11 repelling beads joined by 10 springs into a tree

Classical beads a to k move in three dimensions. Each of the springs ab, bc, bj, bk, cd, ce, cf, cg, ch, ci has the energy r²/2, and each of the 55 pairs of beads adds −ln r, r being their distance. Springs can cross. Enclose the lowest energy E₀.

Bounds are rounded outwards (lower ones down, upper ones up), the best c down, and energies in other dimensions up. Unless stated otherwise, gaps come from the printed bounds.

For any w > 0, −ln r ≥ m(w) − wr²/2 with m = (1 + ln w)/2, and equality at w = 1/r². Giving each pair a weight w leaves Σ m(w) plus a quadratic form in the positions, with the matrix Ω = L − L(w), where L is the springs' graph Laplacian and L(w) that of the weights. So Ω ⪰ 0 proves E₀ ≥ Σ m(w).

Equal weights. The degrees are 1, 4, 7, 1, 1, 1, 1, 1, 1, 1, 1, and det(λ − L) = λ(λ − 1)⁷(λ³ − 13λ² + 41λ − 11). Its lowest nonzero root, 0.2953, must cover the eigenvalue 11w of L(w), so w = 0.02684 (rounded down) and E₀ ≥ −72.00.

Paths. There are 10, 27, 18 pairs at graph distances D = 1, 2, 3. Try w = c/D². By Cauchy–Schwarz a pair's r² is at most D times the sum of r² along a shortest path, so it loads each spring there by c/D, shared equally among such paths. The loads, divided by c, are
bc: 1 + 9/2 + 18/3 = 11.5
cd ce cf cg ch ci: 1 + 6/2 + 3/3 = 5
ab bj bk: 1 + 3/2 + 6/3 = 4.5
Loads up to 1 keep Ω ⪰ 0, so c ≈ 0.08696. The unrounded c gives m ≈ −0.7212, −1.4143, −1.8198 and E₀ ≥ −78.16. Testing Ω directly allows c = 0.1572, for −61.88.

Free weights. E is convex in the Gram matrix of the beads, so its minimum in 10 dimensions is easy to find, and its unrounded distances give the best w, here rounded down.
pairs | D | r | w | m | r in 3D
ab bj bk | 1 | 1.909 | 0.274 | −0.14731 | 1.91
bc | 1 | 4.260 | 0.055 | −0.95021 | 4.29
cd ce cf cg ch ci | 1 | 2.078 | 0.231 | −0.23267 | 2.03–2.23
ac cj ck | 2 | 5.786 | 0.0298 | −1.25662 | 5.83
aj ak jk | 2 | 2.301 | 0.188 | −0.33566 | 2.28
bd be bf bg bh bi | 2 | 5.383 | 0.0345 | −1.18340 | 5.15–6.52
de df dg dh di ef eg eh ei fg fh fi gh gi hi | 2 | 2.994 | 0.111 | −0.59911 | 2.33–3.76
ad ae af ag ah ai dj dk ej ek fj fk gj gk hj hk ij ik | 3 | 6.812 | 0.0215 | −1.41985 | 6.19–8.01
Ω has the diagonal 0.191, 2.916, 5.47, 0.115, 0.115, 0.115, 0.115, 0.115, 0.115, 0.191, 0.191, and exact elimination finds only the positive pivots 0.191, 0.159, 1.12, 0.003, 0.003, 0.003, 0.003, 0.002, 0.0009, 0.002. So E₀ ≥ −49.21. Weights of 14 digits (0.01 s) give −49.14, and with the best of 150 descents in 3D,
−49.14 ≤ E₀ ≤ −48.29.

Relative to the spring energy, which the virial theorem fixes at 27.5, the gap is 86% with equal weights, 109% with paths, 49% with the best c and 3.1% with free weights. The relaxed optimum spans 8 dimensions (numerically), with Σx² = 91.8, 4.48, 4.48, 4.48, 4.48, 4.48, 2.65, 2.65 along its principal axes. The trial has Σx² = 95.6, 12.4, 12.4. Of the gap, from unrounded values, under 0.1% is the quadratic form Ω, and the tangents lose over 99.9%, led by the rows of de (77.3%), ad (15.7%) and bd (6.1%). The best energies found in 1D (−38.63) and in 2D (−46.49) obey the same bound.